Temple's inequality for two electrons on a star with four arms

The bonds ⟨ij⟩ are 1–2, 1–3, 1–4, 1–5. An up and a down electron hop with amplitude −t, and have energy U on the same site and V on bonded sites. Enclose the lowest eigenvalue E₀ for
  (a) t = 2; U = −4; V = 3
  (b) t = 2; U = 3; V = −2

Bounds on energies and overlaps are rounded outwards (lower ones down, upper ones up). Percentages come from the rounded numbers as printed.

(a) Let ψ depend on the particles' sites, in the order named. No off-diagonal element is positive, so by Perron–Frobenius some ground state is nonnegative and has every symmetry. Up to the site permutations (2 3 4 5) and (2 3), and exchanging the electrons, the amplitudes (with their weights) are ψ₁ on [1,1] (1), ψ₂ on [1,2] (8), ψ₃ on [2,2] (4), ψ₄ on [2,3] (12). The weight w counts the configurations that share an amplitude. H is symmetric for the squared norm Σ wψ², and ⟨H⟩ = Σ wψ(Hψ)/Σ wψ². On the amplitudes, H acts as
  (Hψ)₁ = −4ψ₁ − 16ψ₂
  (Hψ)₂ = −2ψ₁ + 3ψ₂ − 2ψ₃ − 6ψ₄
  (Hψ)₃ = −4ψ₂ − 4ψ₃
  (Hψ)₄ = −4ψ₂

Delete row and column 2. What is left maps (1, 1, 1) to (−4, −4, 0), so none of its levels is below the smallest entry-by-entry ratio of the second vector to the first (Barta). By interlacing, the second level of these equations is at least β = −4. Then ⟨(H − E₀)(H − β)⟩ ≥ 0 gives E₀ ≥ ⟨H⟩ − σ²/(β − ⟨H⟩), for a state of variance σ² with ⟨H⟩ < β (Temple), while E₀ ≤ ⟨H⟩.

ψ = (4, 1, 1, 1) has Hψ = (−32, −13, −8, −4), and
  ⟨ψ|ψ⟩ = 16 + 8 + 4 + 12 = 40
  ⟨ψ|Hψ⟩ = −128 − 104 − 32 − 48 = −312
  ⟨Hψ|Hψ⟩ = 1024 + 1352 + 256 + 192 = 2824
So ⟨H⟩ = −312/40 = −39/5 = −7.8 and σ² = 2824/40 − (312/40)² = 9.76. In terms of the three sums, Temple's bound is (β⟨ψ|Hψ⟩ − ⟨Hψ|Hψ⟩)/(β⟨ψ|ψ⟩ − ⟨ψ|Hψ⟩), so E₀ ≥ [−4·(−312) − 2824]/[−4·40 + 312] = −197/19 ≥ −10.3685.

ψ = (7, 2, 2, 1) has Hψ = (−60, −18, −16, −8), and
  ⟨ψ|ψ⟩ = 49 + 32 + 16 + 12 = 109
  ⟨ψ|Hψ⟩ = −420 − 288 − 128 − 96 = −932
  ⟨Hψ|Hψ⟩ = 3600 + 2592 + 1024 + 768 = 7984
So ⟨H⟩ = −932/109 ≤ −8.5504 and σ² = 7984/109 − (932/109)² ≈ 0.1374. Then E₀ ≥ [−4·(−932) − 7984]/[−4·109 + 932] = −266/31 ≥ −8.5807. This state's squared overlap with the ground state is at least (β − ⟨H⟩)/(β − E₀) (Eckart), and so by the lower bound at least 0.993.

Hence −8.5807 ≤ E₀ ≤ −8.5504, a gap of 0.67% of the trial energy's depth below the best unsymmetrized configuration (at −4). Numerically (uncertified) E₀ ≈ −8.5648, so the lower bound has 52% of the slack.

(b) Now
  (Hψ)₁ = 3ψ₁ − 16ψ₂
  (Hψ)₂ = −2ψ₁ − 2ψ₂ − 2ψ₃ − 6ψ₄
  (Hψ)₃ = −4ψ₂ + 3ψ₃
  (Hψ)₄ = −4ψ₂

Delete row and column 2. What is left maps (1, 1, 1) to (3, 3, 0), so β = 0.

ψ = (3, 2, 1, 1) has Hψ = (−23, −18, −5, −8), and
  ⟨ψ|ψ⟩ = 9 + 32 + 4 + 12 = 57
  ⟨ψ|Hψ⟩ = −69 − 288 − 20 − 96 = −473
  ⟨Hψ|Hψ⟩ = 529 + 2592 + 100 + 768 = 3989
So ⟨H⟩ = −473/57 ≤ −8.2982 and σ² = 3989/57 − (473/57)² ≈ 1.1216. Then E₀ ≥ [−3989]/[473] = −3989/473 ≥ −8.4335.

ψ = (15, 11, 4, 5) has Hψ = (−131, −90, −32, −44), and
  ⟨ψ|ψ⟩ = 225 + 968 + 64 + 300 = 1557
  ⟨ψ|Hψ⟩ = −1965 − 7920 − 512 − 2640 = −13037
  ⟨Hψ|Hψ⟩ = 17161 + 64800 + 4096 + 23232 = 109289
So ⟨H⟩ = −13037/1557 ≤ −8.3731 and σ² = 109289/1557 − (13037/1557)² ≈ 0.0823. Then E₀ ≥ [−109289]/[13037] ≥ −8.3830. This state's squared overlap with the ground state is at least 0.998.

Hence −8.3830 ≤ E₀ ≤ −8.3731, a gap of 0.16% of the trial energy's depth below the best unsymmetrized configuration (at −2). Numerically E₀ ≈ −8.37933, so the upper bound has 63% of the slack.